Quantum Max Cut on a triangulated polyhedron with 12 vertices

On 12 qubits, hᵢⱼ = (1 − SWAPᵢⱼ)/2 projects on a singlet. Bound the top eigenvalue λ of Σ hᵢⱼ over the 30 edges 1–2, 1–4, 1–5, 1–11, 2–3, 2–4, 2–11, 2–12, 3–4, 3–6, 3–12, 4–5, 4–6, 5–6, 5–8, 5–9, 5–11, 6–7, 6–8, 6–12, 7–8, 7–10, 7–12, 8–9, 8–10, 9–10, 9–11, 10–11, 10–12, 11–12.

Bounds are rounded outwards (lower ones down, upper ones up). Percentages come from the printed bounds, and the share of λ that the matching achieves is rounded down.

Any state's score bounds λ from below. A maximum cut, {1,3,4,7,8,9,11,12} | {2,5,6,10}, misses 1–4, 1–11, 3–4, 3–12, 5–6, 7–8, 7–12, 8–9, 9–11, 11–12, and scores 20/2 as a product state. Singlets on the matching 1–11, 2–12, 3–4, 5–9, 6–8, 7–10 leave 1/4 on the other edges, and score 6 + 24/4 = 12.

From above, a star of d edges has Σh ≤ (d+1)/2, so the positive parts of 2⟨h⟩ − 1 form a fractional matching. Its dual, yᵢ + yⱼ ≥ 1 with y = 1/2 on every vertex, gives λ ≤ (30 + 6)/2 = 18.

Squares of Hermitian operators are nonnegative, and expand by h² = h and {hᵢⱼ, hᵢₖ} = (hᵢⱼ + hᵢₖ − hⱼₖ)/2. Images are under the 8 symmetries generated by (1 3)(5 6)(7 9)(11 12), (2 4)(5 11)(6 12)(8 10) and (1 9)(2 8)(3 7)(4 10)(5 11)(6 12).
  (3 − (h₁,₅ + h₄,₅ + h₅,₆ + h₅,₈ + h₅,₉ + h₅,₁₁))² ≤ 9 − 2.5(h₁,₅ + h₄,₅ + h₅,₆ + h₅,₈ + h₅,₉ + h₅,₁₁) − 0.5(h₁,₄ + h₁,₁₁ + h₄,₆ + h₆,₈ + h₈,₉ + h₉,₁₁) (non-edges dropped), weight 12, 4 images
  (3 − 2(h₁,₂ + h₁,₄ + h₂,₄))² = 9 − 6(h₁,₂ + h₁,₄ + h₂,₄), weight 5, 4 images
  (3 − 2(h₁,₂ + h₁,₁₁ + h₂,₁₁))² = 9 − 6(h₁,₂ + h₁,₁₁ + h₂,₁₁), weight 4, 8 images
The weighted sum is ≥ 0, with constant 4×12×9 + 4×5×9 + 8×4×9 = 900. Dropping non-edges, each coefficient of −h should reach 60:
  8 edges like 1–2: 12×0.5 + 5×6 + 4×6 = 60
  8 edges like 1–5: 12×2.5 + 12×0.5 + 4×6 = 60
  2–4, 8–10: 2×5×6 = 60
  8 edges like 2–11: 12×2.5 + 12×0.5 + 4×6 = 60
  5–6, 11–12: 2×12×2.5 = 60
  5–11, 6–12: 2×12×2.5 = 60
So λ ≤ 900/60 = 15.

Diagonalization certifies 13.4490 ≤ λ ≤ 13.4491. Measured from the lower end, the stars are 34% off and these squares 12%. At level k of a hierarchy, a semidefinite program finds the best sum of squares of degree-k polynomials in Paulis or swaps:
  Pauli level 1 (15 moments): λ ≤ 17.4853, 30% off
  swap level 1 (240 moments): λ ≤ 13.9252, 3.5% off
  Pauli level 2 (240 moments, 0.2 s): λ ≤ 13.7661, 2.4% off

Uncertified ⟨h⟩ at swap level 1 (in brackets, the top eigenstate), for one edge of each symmetry class: 0.49 (0.44) on 1–2, 0.52 (0.52) on 1–5, 0.45 (0.53) on 2–4, 0.44 (0.39) on 2–11, 0.37 (0.36) on 5–6, 0.35 (0.41) on 5–11.

Total spin 6 scores 0. For each lower total spin S, the top eigenvalue, and its bound from swap level 1 with ⟨hS²⟩ = S(S+1)⟨h⟩ imposed:
  S = 5, irrep [11,1], dimension 12 − 1 = 11: 4; bound 4.161
  S = 4, irrep [10,2], dimension 66 − 12 = 54: 7.562; bound 7.746
  S = 3, irrep [9,3], dimension 220 − 66 = 154: 10.152; bound 10.428
  S = 2, irrep [8,4], dimension 495 − 220 = 275: 12.124; bound 12.342
  S = 1, irrep [7,5], dimension 792 − 495 = 297: 12.983; bound 13.493
  S = 0, irrep [6,6], dimension 924 − 792 = 132: 13.449; bound 13.925
Only S = 0 and 1 have bounds reaching λ.

By the printed squares alone, the matching achieves 12/15 ≥ 80.0% of λ.